Effective mass along ∇x from the ground state's density, in a simple cubic lattice with space group P4₃32

In the infinite continuum, H = −∇² + (∇²√ρ)/√ρ has ground state √ρ, where

ρ = 1 − 0.06 C₁ − 0.7 C₂
C₁ = sin(x + y) + sin(x − y) + cyclic
C₂ = cos x cos y cos z + sin x sin y sin z

For small k along ∇x the lowest band is φ|k|². Bound φ = m/m*, which is also a mean-field condensate's superfluid fraction at this density. “+ cyclic” adds the two images, under x → y → z → x, of all the terms before it in its sum.

Bounds are rounded outwards (lower ones down, upper ones up). Percentages come from the printed numbers.

For periodic u, the state √ρ exp(iκ(x + u)) has energy κ²J, where J = ⟨ρ|∇(x + u)|²⟩ is a mean over the cell. The best u is exact to order κ², so φ = min J. Subdividing the cell proves 0.26 ≤ ρ ≤ 1.73, so φ ≥ 0.26. By Cauchy–Schwarz, any conserved current also gives a lower bound. A uniform one gives φ ≥ 1/⟨1/ρ⟩ ≥ 0.84, and straight streamlines (Leggett) the mean of each line's harmonic mean, φ ≥ 0.85. At fixed x, ρ averages to 1, so no u(x) improves on φ ≤ 1.

Any u has a residual r = ∇·ρ∇(x + u), and correcting it would lower J by exactly ⟨r (−∇·ρ∇)⁻¹ r⟩. Replacing ρ there by its extremes puts the minimum between J − R/0.26 and J − R/1.73, where R = ⟨r (−∇²)⁻¹ r⟩. These 13 waves are needed, with −∇²f = tf:

wave | t | mean square
f₁ = cos x cos y − sin x sin z | 2 | 1/2
f₂ = cos x sin y sin z − sin x cos y cos z | 3 | 1/4
f₃ = sin y − cos z | 1 | 1
f₄ = cos 2x sin y + cos 2x cos z | 5 | 1/2
f₅ = sin x sin 2y − cos x sin 2z | 5 | 1/2
f₆ = cos 2y cos z + sin y cos 2z | 5 | 1/2
f₇ = cos 2x cos y sin z | 6 | 1/8
f₈ = cos x sin 2y cos z − sin x sin y sin 2z | 6 | 1/4
f₉ = sin 2x cos 2y + sin 2x cos 2z | 8 | 1/2
f₁₀ = cos 2x cos 2y cos z − cos 2x sin y cos 2z | 9 | 1/4
f₁₁ = sin 2x sin 2y sin z − sin 2x cos y sin 2z | 9 | 1/4
f₁₂ = cos x cos 2y sin 2z + sin x sin 2y cos 2z | 9 | 1/4
f₁₃ = cos 2x sin 2y sin 2z | 12 | 1/8

∇x·∇C₁ = 2 f₁ and ∇x·∇C₂ = f₂. So u = 0 has r = −0.12 f₁ − 0.7 f₂ and R = 0.12²×(1/2)/2 + 0.7²×(1/4)/3 ≈ 0.04443, giving 0.829 ≤ φ ≤ 0.975, which gains nothing from below. Next vary u in f₁ and f₂.

−∇·(C₁∇f₁) = 6 f₇ + 3 f₈ + 2 f₉
−∇·(C₂∇f₁) = (1/2) f₄ + (1/2) f₆ + f₁₀ + f₁₁
−∇·(C₁∇f₂) = (1/2) f₃ + (3/2) f₄ − (3/2) f₅ − (3/2) f₆ + (5/2) f₁₀ + (5/2) f₁₁ − (5/2) f₁₂
−∇·(C₂∇f₂) = −f₉ + (3/2) f₁₃

With coefficients c₁ and c₂, J = 1 + 0.12 c₁ + 0.35 c₂ + c₁² + 0.75 c₂². Near its minimum, u = −0.06 f₁ − 0.23 f₂ has J ≈ 0.955575 and
r = −0.01 f₂ − 0.0069 f₃ − 0.0417 f₄ + 0.0207 f₅ − 0.0003 f₆ − 0.0216 f₇ − 0.0108 f₈ + 0.1538 f₉ − 0.0765 f₁₀ − 0.0765 f₁₁ + 0.0345 f₁₂ − 0.2415 f₁₃.
Then R ≈ 0.00273 (its largest parts being 54% from f₉, 22% from f₁₃ and 6.4% from f₄), so 0.9450 ≤ φ ≤ 0.9540. The best u has the symmetry of ∇x·∇ρ, and all such waves up to a cutoff give:

symmetrized waves in u | J ≤ | φ ≥ | φ ≤ | width/(1 − φ) | time
3 with t ≤ 3 | 0.9556 | 0.9449 | 0.9540 | 19% | 9 ms
9 with t ≤ 6 | 0.9553 | 0.9455 | 0.9538 | 17% | 0.9 ms
20 with t ≤ 11 | 0.9532 | 0.9503 | 0.9528 | 5.2% | 0.8 ms
44 with t ≤ 19 | 0.95229 | 0.95205 | 0.95225 | 0.42% | 1 ms
98 with t ≤ 33 | 0.952223 | 0.952183 | 0.952217 | 0.071% | 10 ms
221 with t ≤ 56 | 0.9522101 | 0.9522081 | 0.9522098 | 0.0036% | 12 ms
492 with t ≤ 97 | 0.95220930 | 0.95220923 | 0.95220930 | 0.00015% | 37 ms

So 1.05018928 ≤ m*/m ≤ 1.05018936. Second order in ρ − 1 gives 1 − 0.04443, which is provably too high, by about 7.0% of 1 − φ.

Changing the modulation gives:

ρ | second order | certified φ
1 − 0.03 C₁ − 0.35 C₂ | 0.9889 | [0.9887, 0.9888]
1 − 0.7 C₂ | 0.9592 | [0.9564, 0.9565]
1 − 0.06 C₁ | 0.9964 | [0.9963, 0.9964]